The 5pπ level of ClNa²⁷⁺ at R = 1.5 bohr

An electron in ℝ³ has H = −½Δ − 17/r_A − 11/r_B in atomic units, with A and B fixed 1.5 apart. In ξ = (r_A+r_B)/1.5 and η = (r_B−r_A)/1.5, 5pπ has axial angular momentum m = 1, 3 nodes in ξ and no node in η. We enclose the 5pπ eigenvalue E.

Bounds are rounded outwards (lower ones down, upper ones up). Gaps and percentages come from the printed numbers, unless stated otherwise.

At R = 0 the level is the 5p state of charge 28, at −392/25. At large R, 5pπ becomes A's n = 5 parabolic state with n₁ = 3, n₂ = 0, at −289/50.

With E = −(8/9)p², 2r_Ar_B(H−E) splits into
X = −∂(ξ²−1)∂ + 1/(ξ²−1) + p²(ξ²−1) − 42ξ on ξ > 1 and Y = −∂(1−η²)∂ + 1/(1−η²) + p²(1−η²) − 9η on |η| < 1.
Let α be X's fourth eigenvalue, and β Y's lowest. Both grow with p, and they cancel at the p of 5pπ. So any p and λ with α ≥ λ ≥ −β prove E ≥ −(8/9)p², and the reverse inequalities prove the reverse.

For a lower bound take p = 3.32 and λ = −4.9, and put ν = 42/2p = 525/83 and x = 6.64(ξ−1). Expand in Laguerre functions, f = √x e^(−x/2) Σ cₖLₖ⁽¹⁾(x), whose squared norms go as the binomials C(k+1,1). X is the diagonal 13.28(k+1) − ν(ν−1) − 42, plus D†D with D = x d/dx + x/2 − 442/83, minus 3.32/(x+13.28). D†D is a sum of squares that link neighbouring k. The last term is −1/4 plus more squares, since f²x/(x+13.28) is the minimum of (f−d)² + xd²/13.28 over a second series d with coefficients dₖ. Dropping the squares that reach k ≥ 5 can only lower X + 4.9. It leaves a diagonal tail ≥ 8.64 and this form, exact in the proof and rounded here:
−57.75c₀² − 88.95c₁² − 93.58c₂² − 71.66c₃² − 23.17c₄² + (4.825c₀ + 2c₁)² + 2(3.825c₁ + 3c₂)² + 3(2.825c₂ + 4c₃)² + 4(1.825c₃ + 5c₄)² + 0.25(c₀ − d₀)² + 0.5(c₁ − d₁)² + 0.75(c₂ − d₂)² + (c₃ − d₃)² + 1.25(c₄ − d₄)² + 0.03765(d₀ − d₁)² + 0.1130(d₁ − d₂)² + 0.2259(d₂ − d₃)² + 0.3765(d₃ − d₄)².
Gaussian elimination, here and below on the exact form, gives the pivots 0.288 (d₀), −34.4 (c₀), 0.646 (d₁), −52.9 (c₁), 1.07 (d₂), −41.5 (c₂), 1.56 (d₃), 17.5 (c₃), 1.53 (d₄), 1.78 (c₄). Each negative one counts an eigenvalue under λ, and with 3 negative pivots, α ≥ −4.9.

On series Σ (2l+1)uₗPₗ⁽¹⁾(η) of associated Legendre functions, Y − 4.9 has the form Σ C(l+1,2)[(2l+1)(l²+l−13.9)uₗ² + 9(l+2)(uₗ−uₗ₊₁)² + 11.0224(l+2)(l+3)(uₗ−uₗ₊₂)²/(2l+3)]. Dropping the squares that reach l ≥ 7 leaves a tail ≥ 42.1 and this symmetric 6×6 band matrix:
l | diagonal | to l+1 | to l+2 | pivot
1 | 17.75 | −27 | −26.45 | 17.8
2 | 111.0 | −108 | −94.48 | 69.9
3 | 545.1 | −270 | −220.4 | 191
4 | 1874 | −540 | −420.9 | 591
5 | 4362 | −945 | – | 2129
6 | 9037 | – | – | 7356
With no negative pivot, β ≥ 4.9 and E ≥ −(8/9)(3.32)² ≥ −9.80.

For an upper bound keep every square, but set the coefficients with k ≥ 5 or l ≥ 7 to zero, which can only raise α and β. At p = 3.3, λ = −5.1 and ν = 70/11, X + 5.1 gives
−58.08c₀² − 89.76c₁² − 95.05c₂² − 73.93c₃² − 26.41c₄² + (4.864c₀ + 2c₁)² + 2(3.864c₁ + 3c₂)² + 3(2.864c₂ + 4c₃)² + 4(1.864c₃ + 5c₄)² + 5(0.8636c₄)² + 0.25(c₀ − d₀)² + 0.5(c₁ − d₁)² + 0.75(c₂ − d₂)² + (c₃ − d₃)² + 1.25(c₄ − d₄)² + 0.03788(d₀ − d₁)² + 0.1136(d₁ − d₂)² + 0.2273(d₂ − d₃)² + 0.3788(d₃ − d₄)² + 0.5682d₄²,
with pivots 0.288 (d₀), −34.4 (c₀), 0.647 (d₁), −53.1 (c₁), 1.07 (d₂), −42.1 (c₂), 1.56 (d₃), 16.2 (c₃), 2.10 (d₄), −7.62 (c₄), so α < −5.1. Y − 5.1 gives Σ C(l+1,2)[(2l+1)(l²+l−14.1)uₗ² + 9(l+2)(uₗ−uₗ₊₁)² + 10.89(l+2)(l+3)(uₗ−uₗ₊₂)²/(2l+3)], which is about −34 at (u₁, u₂, u₃, u₄, u₅, u₆) = (38, 18, 7, 2, 1, 0). So β < 5.1 and E < −9.68.

Keeping N Laguerre and L Legendre terms, and tuning p, gives these bounds on E. The spreads are the distances between the two bounds on α, and on β, at the true p.
N | L | α spread | β spread | lower | upper | gap/(−E) | time
0 | 0 | – | – | −16.3 | none | – | 5 ms
5 | 2 | 0.1 | 11 | −11.8 | −9.3 | 26% | 7 ms
5 | 4 | 0.1 | 2 | −10.10 | −9.71 | 4.0% | 8 ms
5 | 6 | 0.1 | 0.03 | −9.767 | −9.742 | 0.26% | 8 ms
6 | 8 | 6×10⁻⁵ | 0.0001 | −9.757449 | −9.757419 | 0.00031% | 7 ms
8 | 10 | 2×10⁻⁸ | 1×10⁻⁷ | −9.757427131 | −9.757427099 | 3.3×10⁻⁷% | 8 ms
The first row, with no squares, solves 16p + 21/p − 441/p² = 49.25. With long cuts but one whole group of squares omitted, the bound is −12.8 without D†D (31% too low), −11.1 without p²(1−η²) (14% too low), −10.48 without 9(1−η) (7.4% too low) and −9.771 without the differences of the dₖ (0.14% too low).

Uncertified, the eigenfunctions of X and Y for 5pπ have ⟨ξ⟩ = 2.093, ⟨ξ²⟩ = 5.392, ⟨η⟩ = 0.692 and ⟨η²⟩ = 0.526. So ⟨1/r_A⟩ = (4/3)(2.093 + 0.692)/(5.392 − 0.526) = 0.763, ⟨1/r_B⟩ = (4/3)(2.093 − 0.692)/(5.392 − 0.526) = 0.384. Their unrounded values give ⟨−½Δ⟩ = 7.44 and, by the virial theorem, dE/dR = 1.5.

Changing the number of ξ nodes from 3, cuts that reach a gap of 0.01% before rounding give:
level | ξ, η nodes | p | N | L | E
2pπ | 0, 0 | 7.0 | 2 | 11 | [−43.415, −43.412]
3pπ | 1, 0 | 5.0 | 4 | 9 | [−22.196, −22.195]
4pπ | 2, 0 | 4.0 | 5 | 8 | [−13.989, −13.987]
5pπ | 3, 0 | 3.3 | 6 | 7 | [−9.7578, −9.7574]
6pπ | 4, 0 | 2.9 | 7 | 7 | [−7.2330, −7.2329]
Written as −784/(2(n−δ)²), their midpoints have the quantum defects δ ≈ −1.005, −1.203, −1.294, −1.338 and −1.362.